The occupation of 3b₁ in thioformaldehyde from energy bounds alone

Thioformaldehyde, H₂CS, is planar (yz), with C–S in that order along the twofold axis z. It has C–H = 1.10 Å, C–S = 1.61 Å and ∠HCS = 123°. Ĥ is the Coulomb Hamiltonian of 10 electrons (14 more are frozen) in 9 orbitals: 6a₁² 2b₂² 7a₁² 2b₁² 3b₂² of Hartree–Fock (RHF) in cc-pVDZ, and the 4 virtual combinations closest to the STO-3G space. Its rounded integrals define a finite-basis problem, not the continuum one. Energies are in mEh, with totals counted from E(RHF) = −436.529 Eh. The Fock levels are 6a₁ −809 (38% on C), 2b₂ −633 (53% on C), 7a₁ −538 (64% on S), 2b₁ −415 (59% on S), 3b₂ −348 (91% on S), 3b₁ 148 (59% on C), 8a₁ 502 (42% on C), 4b₂ 615 (52% on H) and 9a₁ 622 (47% on C). Percentages are uncertified weights of orbitals on sets of like atoms and, below, of vectors in excitations i → a of the RHF determinant (only the largest are listed).

ψ is the lowest of 1408 ¹A₁ states (in C₂v), and A is the occupation of 3b₁, the number of electrons in that orbital. Operators are projected on these states. Enclose ⟨A⟩ in ψ from the concavity of the lowest energy of Ĥ + λA, using a sharp floor under the second level and these trial states, found anew at each λ in fixed orbitals: Ritz vectors in the Hartree–Fock determinant's Krylov spaces. Bounds are rounded outwards. Widths are taken from the printed bounds; other table entries, intermediate steps and diagnostics use unrounded values.

As exceptions, the worked example's bounds on ⟨A⟩, its δ, each λ* and ratios quoted in the text come from the printed numbers. The Ritz bound U is rounded up, and Temple's L down.

The RHF value is 0. A's spectrum lies between A₋ = 0 and A₊ = 2. With ψ as a trial state, the lowest ¹A₁ level of Ĥ + λA obeys E₀(λ) ≤ E₀(0) + λ⟨A⟩. So ⟨A⟩ is enclosed by a Ritz bound U ≥ E₀(0) and Temple's L = E − σ²/(β − E) ≤ E₀(±λ), where E and σ are a trial state's mean energy and spread. β is the second level (at λ = 0, 84% 2b₁ → 3b₁) rounded down, and is proved by an untimed Cholesky factorization after lifting the lowest state. λ is in mEh.

Krylov 6 (6 functions) has U = −82.54. At λ = 100, L = −76.789 − 17.927²/(361 + 76.789) ≈ −77.53, so ⟨A⟩ ≥ (−77.53 + 82.54)/100 ≈ 0.05. At λ = −50, L = −86.500 − 38.043²/(215 + 86.500) ≈ −91.31, so ⟨A⟩ ≤ (−82.54 + 91.31)/50 ≈ 0.18.
λ | E | σ | β | L | ⟨A⟩
−200 | −109.37 | 102 | −27 | −235.14 | ≤ 0.77
−100 | −91.66 | 51.2 | 159 | −102.13 | ≤ 0.20
−50 | −86.50 | 38.0 | 215 | −91.31 | ≤ 0.18
−20 | −84.01 | 32.2 | 246 | −87.16 | ≤ 0.24
−10 | −83.26 | 30.5 | 256 | −86.02 | ≤ 0.35
0 | −82.55 | 29.0 | 266 | −84.96 | –
20 | −81.20 | 26.1 | 285 | −83.08 | ≥ −0.03
50 | −79.39 | 22.5 | 314 | −80.69 | ≥ 0.03
100 | −76.79 | 17.9 | 361 | −77.53 | ≥ 0.05
200 | −72.70 | 12.2 | 450 | −72.99 | ≥ 0.04
500 | −65.05 | 8.03 | 578 | −65.15 | ≥ 0.03

Summed over excited states, the uncertified curvature −E₀″(0) is χ = 2×0.105²/349 (84% 2b₁ → 3b₁) + 2×0.238²/589 (69% 2b₁² → 3b₁²) + 2×0.104²/627 (53% 3b₂ → 4b₂) + 2×0.0787²/1095 (32% 7a₁ 2b₁ → 3b₁ 8a₁) + … ≈ 0.000377. If the uncertainty δ = U − L(0) = 2.42 and χ stayed constant, ±λ would give a width of 2δ/λ + χλ, which is least, 0.085, at λ* = √(4.84/0.000377) ≈ 110. At the two best λ, though, E − L is 0.73 and 4.8. Of the actual 0.13, rounding aside, about 69% comes from the errors of L, 21% from curvature and the rest from the error of U. Upper bounds E cannot replace L: doing so at λ = ±20 would claim [0.0671, 0.0734], and miss the true 0.0750.

For each trial space, trying round λ in a range set by λ*, the excitation gap and A's spread, and with the width in units of 0.0750, the distance from RHF's 0 to the uncertified true 0.0750:
trial | dimension | ms each | δ | λ* | best λ tried | lower | upper | width
RHF | 1 | <0.1 | 470 | 1600 | 2000, −100 | A₋ | A₊ | 27
Krylov 2 | 2 | 2 | 58 | 550 | 1000, −100 | A₋ | 1.1 | 15
Krylov 4 | 4 | 3 | 9.3 | 220 | 200, −100 | 0.03 | 0.33 | 4.0
Krylov 6 | 6 | 5 | 2.4 | 110 | 100, −50 | 0.05 | 0.18 | 1.7
Krylov 8 | 8 | 6 | 0.43 | 48 | ±50 | 0.061 | 0.103 | 0.56
Krylov 12 | 12 | 9 | 0.037 | 14 | 20, −10 | 0.069 | 0.082 | 0.17
Krylov 16 | 16 | 12 | 0.00064 | 1.8 | ±2 | 0.0742 | 0.0757 | 0.020

From Krylov 6 to Krylov 16, δ shrinks 3800-fold and the width 87-fold. The largest changes of occupation from RHF are 2b₂ −0.020, 7a₁ −0.021, 2b₁ −0.072, 3b₁ +0.075 and 4b₂ +0.020 (uncertified).

Varying C–S, with new orbitals but λ kept near its best value above, Krylov 16 gives:
C–S | RHF value | β − U | δ | λ | lower | upper
1.40 Å | 0 | 439 | 5.0×10⁻⁵ | ±1 | 0.05022 | 0.05053
1.61 Å | 0 | 349 | 0.00064 | ±2 | 0.0742 | 0.0757
1.90 Å | 0 | 240 | 0.022 | 10, −5 | 0.122 | 0.136
2.20 Å | 0 | 147 | 0.15 | ±10 | 0.252 | 0.310
2.60 Å | 0 | 58 | 13 | ±10 | −0.7 | 2.1

So ⟨A⟩ rises at each step up to 2.20 Å.